An organic radical with 10 nuclei, in a field

An electron spin 1/2 has H = 300 Sᶻ + Σ A S·I (model values, MHz) with 2 × ¹H (I = 1/2, A = 24), 4 × ¹H (I = 1/2, A = 20), 3 × ¹H (I = 1/2, A = 4) and 1 × ¹⁴N (I = 1, A = −1). Bound the lowest energy E at M = Sᶻ + Σ Iᶻ = −4, 0 and 2.

Bounds are rounded outwards (lower ones down, upper ones up), and the pieces' minima and the coefficients in Hψ/ψ are rounded down. Gains and percentages come from the printed bounds.

A star of bonds has no sign problem, so by Perron–Frobenius each group's total spin K is maximal in the lowest state, K = (1, 2, 3/2, 1). Give each a piece A S·K + βSᶻ − μm, with m = Sᶻ + Kᶻ. These sum to H − μM if Σβ = 300 + 3μ, and then E ≥ μM + the sum of their minima. Their lower Breit–Rabi levels are −A/4 − μm − ½√(A²(K+½)² + 2Aβm + β²), or AK/2 ± β/2 − μm in the stretched states m = ±(K+½). With μ = 0, β = (133, 142, 25, 0) gives E ≥ −80.460 − 93.295 − 15.909 − 0.500 = −190.164 at every M.

Barta's bound is E ≥ min Hψ/ψ for any ψ > 0, with the off-diagonal elements made negative. View a group as 2K qubits with n up, and take ψ = Π zⁿ. To the diagonal energy, flip-flops add −Σ|A|z(2K − n)/2 with the electron up, and −Σ|A|n/(2z) with it down.

M = −4. The basis state Sᶻ = −1/2, Kᶻ = (1, −2, −3/2, −1) gives E ≤ −(300 + 24×1 − 20×2 − 4×3/2 + 1×1)/2 = −139.5. With μ = −12 the minima are:
  A = 24, β = 121.9, at m = −1/2: −6 − 6 − ½√(36² − 2925.6 + 121.9²) ≥ −69.511
  A = 20, β = 159.8, at m = −3/2: −5 − 18 − ½√(50² − 9588 + 159.8²) ≥ −90.912
  A = 4, β = −4.8, at m = −2 (stretched): 3 + 2.4 − 24 ≥ −18.600
  A = −1, β = −12.9, at m = −3/2 (stretched): −0.5 + 6.45 − 18 ≥ −12.050
So E ≥ −69.511 − 90.912 − 18.600 − 12.050 + 48 = −143.073. With z = (6.41, 2.58, 0.168, 0.0348), Hψ/ψ is at least:
  electron up, Σn = 1: −142.583 + 88.92n₁ + 35.8n₂ + 2.336n₃ − 0.483n₄, least at (0, 0, 0, 1): −143.066
  electron down, Σn = 2: −115.5 − 13.873n₁ − 13.876n₂ − 13.905n₃ − 13.868n₄, least at (0, 0, 2, 0): −143.31
So E ≥ −143.31 by Barta. Diagonalizing 14 states certifies [−141.88490, −141.88489], with ⟨Kᶻ⟩ ≈ (0.37, −1.38, −1.50, −1.00).

M = 0. The basis state Sᶻ = −1/2, Kᶻ = (1, 2, −3/2, −1) gives E ≤ −(300 + 24×1 + 20×2 − 4×3/2 + 1×1)/2 = −179.5. With μ = −5 the minima are:
  A = 24, β = 138.9, at m = 1/2: −6 + 2.5 − ½√(36² + 3333.6 + 138.9²) ≥ −80.836
  A = 20, β = 147, at m = 3/2: −5 + 7.5 − ½√(50² + 8820 + 147²) ≥ −88.232
  A = 4, β = 5, at m = −2 (stretched): 3 − 2.5 − 10 ≥ −9.500
  A = −1, β = −5.9, at m = −3/2 (stretched): −0.5 + 2.95 − 7.5 ≥ −5.050
So E ≥ −80.836 − 88.232 − 9.500 − 5.050 = −183.618. With z = (4.9, 4.9, 1, 1), Hψ/ψ is at least:
  electron up, Σn = 5: −205.1 + 70.8n₁ + 59n₂ + 4n₃, least at (0, 0, 3, 2): −193.1
  electron down, Σn = 6: −115.5 − 14.449n₁ − 12.041n₂ − 4n₃, least at (2, 4, 0, 0): −192.562
So E ≥ −193.1 by Barta. Diagonalizing 62 states certifies [−181.47447, −181.47446], with ⟨Kᶻ⟩ ≈ (1.00, 2.00, −1.50, −1.00).

M = 2. The basis state Sᶻ = −1/2, Kᶻ = (1, 2, 1/2, −1) gives E ≤ −(300 + 24×1 + 20×2 + 4×1/2 + 1×1)/2 = −183.5. With μ = −2 the minima are:
  A = 24, β = 128.1, at m = 1/2: −6 + 1 − ½√(36² + 3074.4 + 128.1²) ≥ −77.077
  A = 20, β = 135.4, at m = 3/2: −5 + 3 − ½√(50² + 8124 + 135.4²) ≥ −87.085
  A = 4, β = 33.3, at m = 0: −1 − ½√(8² + 33.3²) ≥ −18.124
  A = −1, β = −2.8, at m = −3/2 (stretched): −0.5 + 1.4 − 3 ≥ −2.100
So E ≥ −77.077 − 87.085 − 18.124 − 2.100 − 4 = −188.386. With z = (6.8, 8.4, 46, 1), Hψ/ψ is at least:
  electron up, Σn = 7: −660.7 + 93.6n₁ + 94n₂ + 94n₃, least at (2, 3, 0, 2): −191.5
  electron down, Σn = 8: −115.5 − 13.765n₁ − 11.191n₂ − 2.044n₃, least at (2, 4, 2, 0): −191.882
So E ≥ −191.882 by Barta. Diagonalizing 44 states certifies [−185.47369, −185.47368], with ⟨Kᶻ⟩ ≈ (1.00, 2.00, 0.50, −1.00).

Each bound's distance from the upper end of E's enclosure, relative to that end's gain below the basis state. The last two bounds optimize a log ψ that is quadratic in the n's:
M | gain | pieces | Barta | quadratic, lower | quadratic, upper
−4 | 2.38489 | 50% | 60% | −141.88490 (<0.01%) | −141.88489 (<0.01%)
0 | 1.97446 | 109% | 589% | −181.47447 (<0.01%) | −181.47445 (<0.01%)
2 | 1.97368 | 148% | 325% | −185.59 (5.9%) | −185.47367 (<0.01%)